Is Seidl's plan optimal for five electrons with a softened Coulomb repulsion?

On a continuous line, the unit cells from x = 0 to 10 have constant densities ρ = A 0.05, B 0.1, C 0.15, D 0.25, E 0.5, F 0.95, G 0.75, H 0.7, J 0.95, K 0.6. Pairs at distance d repel with w = 1/√(d² + 4). V is the least mean repulsion of any plan, a joint distribution of the 5 positions with density ρ.

Bounds on V are rounded outwards (lower ones down, upper ones up), and percentages come from the printed numbers. Numbers after “at least” are rounded down, and those after “within” up, as is the constant κ.

With ∫xρ = 32.8 and ∫x²ρ ≈ 237.37, the mean d² of a pair is at most (1/2)(237.37 − 1075.84/5) ≈ 11.1, which would need a fixed centre of mass. As w is falling and convex in d², V ≥ 2.573.

The running totals of ρ are 0.05, 0.15, 0.3, 0.55, 1.05, 2, 2.75, 3.45, 4.4, 5. Seidl's plan puts particles where they reach t, t + 1, t + 2, t + 3 and t + 4, for t uniform in (0, 1), moving linearly through
t | positions | repulsion, at the unrounded positions
0 | 0, 4.9, 6, 7.36, 8.58 | 2.731
0.05 | 1, 5, 6.07, 7.43, 8.63 | 2.832
0.15 | 2, 5.11, 6.2, 7.57, 8.74 | 2.946
0.3 | 3, 5.26, 6.4, 7.79, 8.89 | 3.086
0.4 | 3.4, 5.37, 6.53, 7.93, 9 | 3.142
0.45 | 3.6, 5.42, 6.6, 8, 9.08 | 3.165
0.55 | 4, 5.53, 6.73, 8.11, 9.25 | 3.218
0.75 | 4.4, 5.74, 7, 8.32, 9.58 | 3.234
1 | 4.9, 6, 7.36, 8.58, 10 | 3.255
Integrating over t gives V ≤ 3.123846. The plan would be optimal if w were convex in d, but w is concave below d ≈ 1.41. The tangent at d = 2.55 stays under w down to 0, and using it on that stretch makes w convex and gives V ≥ 3.060812. The two differ because neighbours come within 1.07.

A plan on cell centres becomes a continuous one, with the same distances, when all particles slide together across their cells. This one gives V ≤ 3.147:
probability | cells | d | repulsion, rounded
0.05 | AEGHJ | 4, 6, 7, 8, 2, 3, 4, 1, 2, 1 | 2.743
0.1 | BFGHK | 4, 5, 6, 8, 1, 2, 4, 1, 3, 2 | 2.791
0.05 | CFGHK | 3, 4, 5, 7, 1, 2, 4, 1, 3, 2 | 2.927
0.1 | CFGJJ | 3, 4, 6, 6, 1, 3, 3, 2, 2, 0 | 3.026
0.25 | DFGJJ | 2, 3, 5, 5, 1, 3, 3, 2, 2, 0 | 3.211
0.2 | EFGJK | 1, 2, 4, 5, 1, 3, 4, 2, 3, 1 | 3.236
0.25 | EFHHK | 1, 3, 3, 5, 2, 2, 4, 0, 2, 2 | 3.325

For a lower bound, take any plan and round each coordinate up or down at random, independently and without bias, to a mesh of spacing h. That adds a variance of h²/6 on average, so if w″ ≤ κ the repulsion rises by at most κh²/6 for each pair, or 5κh²/3 in all. Here w″ peaks at d² = 6, and κ = 0.0253 suffices. Whatever the plan, each cell's weight goes equally to its ends, giving node occupations m. So for any potential u on the nodes, the rounded plan costs at least the mesh bound, Σmu + min(repulsion − Σu), minimized over all their configurations. For h = 1, with an optimal u rounded:
x = 0, 1, 2, 3, 4, 5, 6, 7, 8, 9, 10: m = 0.025, 0.075, 0.125, 0.2, 0.375, 0.725, 0.85, 0.725, 0.825, 0.775, 0.3; u = 0, 0.094, 0.223, 0.383, 0.601, 0.822, 0.946, 0.982, 0.916, 0.766, 0.521
Rounded down, Σmu is 3.9545 and the minimum is −0.8517, with particles at 5, 5, 7, 8 and 10.

Finer meshes, with upper bounds from sliding plans across cells of side h (the best of which stands for V in gap/V), give
h | nodes | mesh bound | 5κh²/3, rounded up | V ≥ | V ≤ | gap/V | time
1 | 11 | 3.102 | 0.043 | 3.059 | 3.147 | 2.8% | 0.03 s
1/2 | 21 | 3.1165 | 0.0106 | 3.1059 | 3.1276 | 0.69% | 0.1 s
1/4 | 41 | 3.1197 | 0.0027 | 3.1170 | 3.1225 | 0.18% | 1 s

In the finest mesh plan, particles can coincide, and the centre of mass has variance 0.20, against 0.28 in Seidl's. A particle's mean distance to its nearest neighbour, by its cell, is (uncertified)
cell | A | B | C | D | E | F | G | H | J | K
Seidl's plan | 4.45 | 3.55 | 2.68 | 1.89 | 1.29 | 1.18 | 1.16 | 1.18 | 1.19 | 1.24
mesh plan | 4.50 | 3.62 | 2.77 | 2.08 | 1.09 | 1.05 | 1.06 | 0.95 | 0.84 | 1.47

The best of these bounds are 3.1170 ≤ V ≤ 3.1225, so Seidl's plan is too high by at least 0.043%. Changing the range in w = 1/√(d² + s), and taking the better of the mesh h = 1/4 and the bounds from Seidl's plan:
s | V ≥ | V ≤ | Seidl's plan | which is
0.25 | 4.5451 | 4.5452 | 4.5452 | optimal, as the tangent at d = 0.64 leaves w unchanged at all its distances
1 | 4.0487 | 4.0518 | 4.0518 | within 0.077%, but not proved optimal
9 | 2.4744 | 2.4769 | 2.4848 | too high by at least 0.31%
36 | 1.4885 | 1.4892 | 1.4938 | too high by at least 0.30%